Hydrogen in a hard sphere with a transverse electric field and a magnetic field

In atomic units and without spin, H = ½(p + A)² − 1/r + 2x, with A = ½(−y, x, 0), in the continuum ball r < 2, with ψ = 0 at its wall. Enclose E, the lowest level with even parity in z. Levels are counted within that sector.

Bounds are rounded outwards (lower ones and floors down, upper ones up). Gaps come from the printed numbers.

Split off U = 2x + 0.125(x² + y²), which is at least −4 in the ball. The rest, including ½L_z, separates, and local energies bound its first levels:
level | orbital (m) | at least | with U = −4
1 | 1s | −0.126 | −4.126
2 | 2p (−1) | 1.076 | −2.924
3 | 2p (1) | 2.076 | −1.924
4 | 3d (−2) | 2.327 | −1.673
5 | 3d (0) | 3.327 | −0.673
6 | 2s | 3.327 | −0.673
7 | 4f (−3) | 3.842 | −0.158
8 | 3d (2) | 4.327 | 0.327
9 | 4f (−1) | 4.842 | 0.842
10 | 5g (−4) | 5.646 | 1.646

Try f = (2 − r)Y(0, 0), where Y(ℓ, m) are normalized spherical harmonics with Condon–Shortley signs.
  xY(0, 0) = r[−(√6/6)Y(1, 1) + (√6/6)Y(1, −1)], and ⟨r⟩ = 1.
  (x² + y²)Y(0, 0) = r²[(2/3)Y(0, 0) − (2√5/15)Y(2, 0)], and ⟨r²⟩ = 8/7.
With ⟨½p²⟩ = 5/4 and ⟨1/r⟩ = 5/4, E ≤ 1.25 − 1.25 + 2/21 ≤ 0.096, and the variance is 2.239. Temple's bound E ≥ ⟨H⟩ − variance/(ρ − ⟨H⟩) needs a floor ρ under level 2 but above ⟨H⟩, and −2.924 is too low.

To raise it, replace U by sU − 4(1 − s), so that every level rises with s. A floor ρ for one level then stays valid at larger s. There, each negative root of (H − ρ)v = μ(H − ρ)²v in a basis gives a floor ρ + 1/μ for one of the levels below (Lehmann). With 455 polynomials, and each s chosen beforehand from their Ritz values:
s | floor used | new floors, from level 1 | seconds, given the matrices
0.15 | 1.646 for level 10 | −3.531, −2.318, −1.318, −1.050, −0.075, −0.047, 0.473, 0.949, 1.456 | 0.06
0.25 | 1.456 for level 9 | −3.153, −1.929, −0.930, −0.639, 0.312, 0.372, 0.892, 1.357 | 0.06
0.3 | 1.357 for level 8 | −2.969, −1.739, −0.740, −0.436, 0.503, 0.582, 1.101 | 0.06
0.4 | 1.101 for level 7 | −2.612, −1.367, −0.369, −0.033, 0.876, 1.003 | 0.07
0.6 | 0.876 for level 5 | −1.936, −0.653, 0.343, 0.753 | 0.08
0.7 | 0.753 for level 4 | −1.616, −0.309, 0.686 | 0.07
0.95 | 0.686 for level 3 | −0.863, 0.521 | 0.06
With ρ = 0.521 as the floor for level 2, the single function f gives about 0.0952 − 2.239/0.4258, so E ≥ −5.2. Three orthogonal functions, each normalized, do better:
function | row of H | row of H² | coefficient
(2 − r)Y(0, 0) | 0.095, −0.873, 0.873 | 2.248, −2.637, 1.764 | 5
r(2 − r)Y(1, 1) | −0.873, 2.417, 0 | −2.637, 10.870, −1.333 | 1
r(2 − r)Y(1, −1) | 0.873, 0, 1.417 | 1.764, −1.333, 7.036 | −2
That mixture has ⟨H⟩ ≈ −15.73/30 ≈ −0.524, ⟨H²⟩ ≈ 38.896/30 ≈ 1.297 and variance 1.02, so −1.51 ≤ E ≤ −0.52.

Lehmann's lower bound is Temple's for the best mixture. Here it and Ritz's upper bound use polynomials in r, x, y and z that vanish at the wall, and Δ ≈ 1.40 is the distance to level 2.
degree | functions | Lehmann from 0.521 | Ritz | gap/Δ | seconds, given the matrices
1 | 1 | −5.2 | 0.1 | 3.8 | 0.003
2 | 4 | −1.14 | −0.56 | 0.41 | 0.003
3 | 10 | −0.788 | −0.692 | 0.069 | 0.002
4 | 20 | −0.730 | −0.716 | 0.010 | 0.003
5 | 35 | −0.7218 | −0.7194 | 0.0017 | 0.003
7 | 84 | −0.719677 | −0.719656 | 1.5e-5 | 0.006
9 | 165 | −0.719656676 | −0.719656621 | 3.9e-8 | 0.02
The first floor, −2.924, is below E itself.

The best function has ⟨x⟩ ≈ −0.637 (f has 0) and ⟨x² + y²⟩ ≈ 0.917 (f has 0.762), and its largest weights are 0.6752 on Y(0, 0), 0.2139 on Y(1, −1), 0.0692 on Y(1, 1), 0.0303 on Y(2, −2) and 0.0053 on Y(2, 0) (uncertified).

Scaling the applied fields:
factor | steps in s | level 2's floor before | after | lower | upper
0.1 | 1 | 1.126 | 1.521 | −0.13113 | −0.13112
0.3 | 1 | 0.226 | 1.385 | −0.18000 | −0.17999
0.7 | 5 | −1.574 | 0.900 | −0.42124 | −0.42123
1 | 7 | −2.924 | 0.521 | −0.71966 | −0.71965
1.3 | 6 | −4.274 | −0.512 | −1.10512 | −1.10511